Lattice gas on the hcp lattice, with a hard core, V₁′, V₂ and V₃

The infinite hcp lattice consists of the integer points (x, y, z) with x − y ≡ 0 mod 3 for even z and x − y ≡ 1 mod 3 for odd z, with metric R² = x² + xy + y² + 2z². Each site has an occupation n = 0 or 1, and H = Σ V nᵢnⱼ, counting each pair once, with couplings labelled by symmetry class. No two particles may form a pair of class 1.

class | R² | example | pairs per site
1 | 3 | (0,0,0) to (1,1,0), Δz = 0 | 3
1′ | 3 | (0,0,0) to (1,0,1), Δz = ±1 | 3
2 | 6 | (0,0,0) to (0,2,1) | 3
3 | 8 | (0,0,0) to (0,0,2) | 1

Bound the least energy per site E₀ at each density θ from 0 to close packing, for (V₁′, V₂, V₃) = (12, −4, −7), (6, −1, 1), (10, 6, −5), (12, 1, 4), (10, 2, −3), (−5, 5, −4), (20, 8, 5), (2, 2, 1) and (−10, 1, 2).

With spatial averages θ = ⟨n⟩ and P = ⟨nᵢnⱼ⟩, the energy per site is E = 3V₁′P₁′ + 3V₂P₂ + V₃P₃. An inequality that holds in every state of a small cluster can be averaged over all the cluster's symmetry images. That makes it a linear constraint on these moments in any configuration, periodic or not. Below, a, b, c, … are the values on a cluster's sites, in order, and brackets give the classes of their pairs. Coexisting domains of two structures attain the chord between their points (θ, E). Kanamori's method proves a chord to be E₀ by writing E minus the chord as a sum of nonnegative terms.

For (12, −4, −7), E = 36P₁′ − 12P₂ − 7P₃. A search of periodic cells suggests these structures, with moments (θ, P₁′, P₂, P₃):
I: the empty lattice; (0, 0, 0, 0); E = 0
II: particles only at (0,0,0), (0,2,1), with periods (0,0,2), (2,2,0), (−2,4,0) (8-site cell, D0₁₉ order); (1/4, 0, 1/4, 1/4); E = −19/4
III: particles only where x + y ≡ 0 mod 3 (6-site cell, space group Cmcm); (1/3, 1/9, 1/9, 1/3); E = 1/3

On the pair a (0,0,0), b (0,0,2) [in class 3], L₁ = ⟨b(1−a)⟩ = θ − P₃ ≥ 0.
On the tetrahedron a (0,0,0), b (1,1,0), c (−1,2,0), d (1,0,1) [ab, ac, bc excluded; ad, bd in class 1′; cd in 2], the integer N = a+b+c−d has ⟨N⟩ = 2θ and ⟨N²⟩ = 4θ − 4P₁′ − 2P₂, so N(N−1) ≥ 0 gives L₂ = θ − 2P₁′ − P₂ ≥ 0.
Chord I–II is exact, as E + 19θ = 7L₁ + 12L₂ + 60P₁′ ≥ 0.
On the regular tetrahedron a (2,−1,0), b (0,0,0), c (1,1,0), d (1,0,1) [ab, ac, bc excluded; ad, bd, cd in 1′], N = a+b+c+d has ⟨N⟩ = 4θ and ⟨N²⟩ = 4θ + 6P₁′, so (N−1)(N−2) ≥ 0 gives L₃ = 1 − 4θ + 3P₁′ ≥ 0.
Chord II–III is exact, as E − (61θ − 20) = 7L₁ + 12L₂ + 20L₃ ≥ 0.
On (0,0,0), (1,1,0), (−1,2,0) [all pairs excluded], only one particle fits, so L₄ = 1 − 3θ ≥ 0.
Also 1/3 − θ = (1/3)L₄, so III is close-packed.

So at chemical potential μ the ground state has θ = 1/4 for −19 < μ < 61. A linear program at fixed θ also bounds E₀, starting from the range that the one-site moment leaves each term alone (Fréchet's inequalities). The table gives its bound at the θ of II and III as larger clusters are admitted, and the worst gap there, relative to |E| = 19/4 of II.

θ | 1/4 | 1/3 | gap
each term alone (Fréchet) | −19/4 | −19/3 | 140%
plus L on ≤ 3 sites | −19/4 | −19/3 | 140%
plus L on ≤ 4 sites | −19/4 | 1/3 | 0

For (6, −1, 1), E = 18P₁′ − 3P₂ + P₃. The candidates are:
I: θ = 0, E = 0
II: θ = 1/4, E = −1/2
IV: particles only where y + z ≡ 0 mod 3 (6-site cell, space group C2/c); (1/3, 1/9, 1/9, 0); E = 5/3

On (0,0,0), (0,2,1), (0,0,2) [ab, bc in 2; ac in 3], (a−b+c)(a−b+c−1) ≥ 0 gives L₅ = θ − 2P₂ + P₃ ≥ 0.
Chord I–II is exact, as E + 2θ = (1/2)L₁ + (3/2)L₅ + 18P₁′ ≥ 0.
On the triangular bipyramid a (1,0,−1), b (2,−1,0), c (0,0,0), d (1,1,0), e (1,0,1) [bc, bd, cd excluded; ab, ac, ad, be, ce, de in 1′; ae in 3], N = a+b+c+d+e has ⟨N⟩ = 5θ and ⟨N²⟩ = 5θ + 12P₁′ + 2P₃, so (N−1)(N−2) ≥ 0 gives L₆ = 1 − 5θ + 6P₁′ + P₃ ≥ 0.
Chord II–IV is exact, as E − (26θ − 7) = 3L₂ + 6L₃ + L₆ ≥ 0.
So θ = 1/4 for −2 < μ < 26. At θ = 1/3 the linear program's bound, with Fréchet's inequalities always kept, drops from 5/3 to 4/3 without L₂ and 2/3 without L₃. No other single L matters there.

For (10, 6, −5), E = 30P₁′ + 18P₂ − 5P₃. The candidates are:
I: θ = 0, E = 0
V: particles only where 2x + 3z ≡ 0 mod 6 (6-site cell, space group P-62m); (1/6, 0, 0, 1/6); E = −5/6
VI: particles only at (0,0,0), (1,3,1), with periods (0,0,2), (2,2,0), (−2,4,0) (8-site cell, space group Cmcm); (1/4, 1/12, 0, 1/4); E = 5/4
III: θ = 1/3, E = 11/3

Chord I–V is exact, as E + 5θ = 5L₁ + 30P₁′ + 18P₂ ≥ 0.
On the regular octahedron a (0,0,0), b (1,1,0), c (−1,2,0), d (1,0,1), e (−1,1,1), f (0,2,1) [ab, ac, bc, de, df, ef excluded; ad, ae, bd, bf, ce, cf in 1′; af, be, cd in 2], N = a+b+c+d+e+f has ⟨N⟩ = 6θ and ⟨N²⟩ = 6θ + 12P₁′ + 6P₂, so (N−1)(N−2) ≥ 0 gives L₇ = 1 − 6θ + 6P₁′ + 3P₂ ≥ 0.
Chord V–VI is exact, as E − (25θ − 5) = 5L₁ + 5L₇ + 3P₂ ≥ 0.
On the sites of L₃, N = a+b+c−d has ⟨N⟩ = 2θ and ⟨N²⟩ = 4θ − 6P₁′, so N(N−1) ≥ 0 gives L₈ = θ − 3P₁′ ≥ 0.
Chord VI–III is exact, as E − (29θ − 6) = 5L₁ + 6L₇ + 2L₈ ≥ 0.
So θ = 1/6 for −5 < μ < 25 and θ = 1/4 for 25 < μ < 29. At θ = 1/3 the linear program's bound drops from 11/3 to 5/3 without L₇ and 10/3 without L₈. No other single L matters there.

For (12, 1, 4), E = 36P₁′ + 3P₂ + 4P₃. The candidates are:
I: θ = 0, E = 0
VII: particles only where 2x − z ≡ 1 mod 6 (6-site cell, space group R32); (1/6, 0, 0, 0); E = 0
VIII: particles only where 2x − z ≡ 0 mod 5 (10-site cell, space group C2/c); (1/5, 0, 1/15, 0); E = 1/5
IX: particles only where y + 2z ≡ 0 mod 4 (8-site cell, space group Pmmn); (1/4, 0, 1/6, 1/4); E = 3/2
IV: θ = 1/3, E = 13/3

Chord I–VII is exact, as E = 36P₁′ + 3P₂ + 4P₃ ≥ 0.
Chord VII–VIII is exact, as E − (6θ − 1) = L₇ + 30P₁′ + 4P₃ ≥ 0.
Chord VIII–IX is exact, as E − (26θ − 5) = 4L₆ + L₇ + 6P₁′ ≥ 0.
Chord IX–IV is exact, as E − (34θ − 7) = 2L₃ + 4L₆ + L₇ ≥ 0.
So θ = 1/6 for 0 < μ < 6, θ = 1/5 for 6 < μ < 26 and θ = 1/4 for 26 < μ < 34. At θ = 1/3 the linear program's bound drops from 13/3 to 4 without L₃ and 4 without L₇. No other single L matters there.

For (10, 2, −3), E = 30P₁′ + 6P₂ − 3P₃. The candidates are:
I: θ = 0, E = 0
V: θ = 1/6, E = −1/2
IX: θ = 1/4, E = 1/4
III: θ = 1/3, E = 3

Chord I–V is exact, as E + 3θ = 3L₁ + 30P₁′ + 6P₂ ≥ 0.
Chord V–IX is exact, as E − (9θ − 2) = 3L₁ + 2L₇ + 18P₁′ ≥ 0.
Chord IX–III is exact, as E − (33θ − 8) = 3L₁ + 6L₃ + 2L₇ ≥ 0.
So θ = 1/6 for −3 < μ < 9 and θ = 1/4 for 9 < μ < 33. At θ = 1/3 the linear program's bound drops from 3 to 2 without L₃ and 7/3 without L₇. No other single L matters there.

For (−5, 5, −4), E = −15P₁′ + 15P₂ − 4P₃. The candidates are:
I: θ = 0, E = 0
VI: θ = 1/4, E = −9/4
III: θ = 1/3, E = −4/3

Chord I–VI is exact, as E + 9θ = 4L₁ + 5L₈ + 15P₂ ≥ 0.
Chord VI–III is exact, as E − (11θ − 5) = 4L₁ + 5L₇ + 15L₈ ≥ 0.
So θ = 1/4 for −9 < μ < 11. At θ = 1/4 the linear program's bound drops from −9/4 to −23/8 without L₈. No other single L matters there.

For (20, 8, 5), E = 60P₁′ + 24P₂ + 5P₃. The candidates are:
I: θ = 0, E = 0
VII: θ = 1/6, E = 0
VIII: θ = 1/5, E = 8/5
IV: θ = 1/3, E = 28/3

Chord I–VII is exact, as E = 60P₁′ + 24P₂ + 5P₃ ≥ 0.
Chord VII–VIII is exact, as E − (48θ − 8) = 8L₇ + 12P₁′ + 5P₃ ≥ 0.
Chord VIII–IV is exact, as E − (58θ − 10) = 2L₆ + 8L₇ + 3P₃ ≥ 0.
So θ = 1/6 for 0 < μ < 48 and θ = 1/5 for 48 < μ < 58. At θ = 1/3 the linear program's bound drops from 28/3 to 20/3 without L₇. No other single L matters there.

For (2, 2, 1), E = 6P₁′ + 6P₂ + P₃. The candidates are:
I: θ = 0, E = 0
VII: θ = 1/6, E = 0
X: particles only at (0,0,0), (1,0,3), with periods (1,1,2), (1,1,−2), (−2,4,0) (8-site cell, space group C2/c); (1/4, 1/12, 0, 0); E = 1/2
IV: θ = 1/3, E = 4/3

Chord I–VII is exact, as E = 6P₁′ + 6P₂ + P₃ ≥ 0.
Chord VII–X is exact, as E − (6θ − 1) = L₇ + 3P₂ + P₃ ≥ 0.
Chord X–IV is exact, as E − (10θ − 2) = 2L₇ + 2L₈ + P₃ ≥ 0.
So θ = 1/6 for 0 < μ < 6 and θ = 1/4 for 6 < μ < 10. At θ = 1/3 the linear program's bound drops from 4/3 to 2/3 without L₇ and 1 without L₈. No other single L matters there.

For (−10, 1, 2), E = −30P₁′ + 3P₂ + 2P₃. The candidates are:
I: θ = 0, E = 0
X: θ = 1/4, E = −5/2
IV: θ = 1/3, E = −3

Chord I–X is exact, as E + 10θ = 10L₈ + 3P₂ + 2P₃ ≥ 0.
Chord X–IV is exact, as E − (−6θ − 1) = L₇ + 12L₈ + 2P₃ ≥ 0.
So θ = 1/4 for −10 < μ < −6. At θ = 1/3 the linear program's bound drops from −3 to −10/3 without L₇ and −5 without L₈. No other single L matters there.

The searches whose results were kept took 0.03 s, with candidate clusters and inequalities already listed.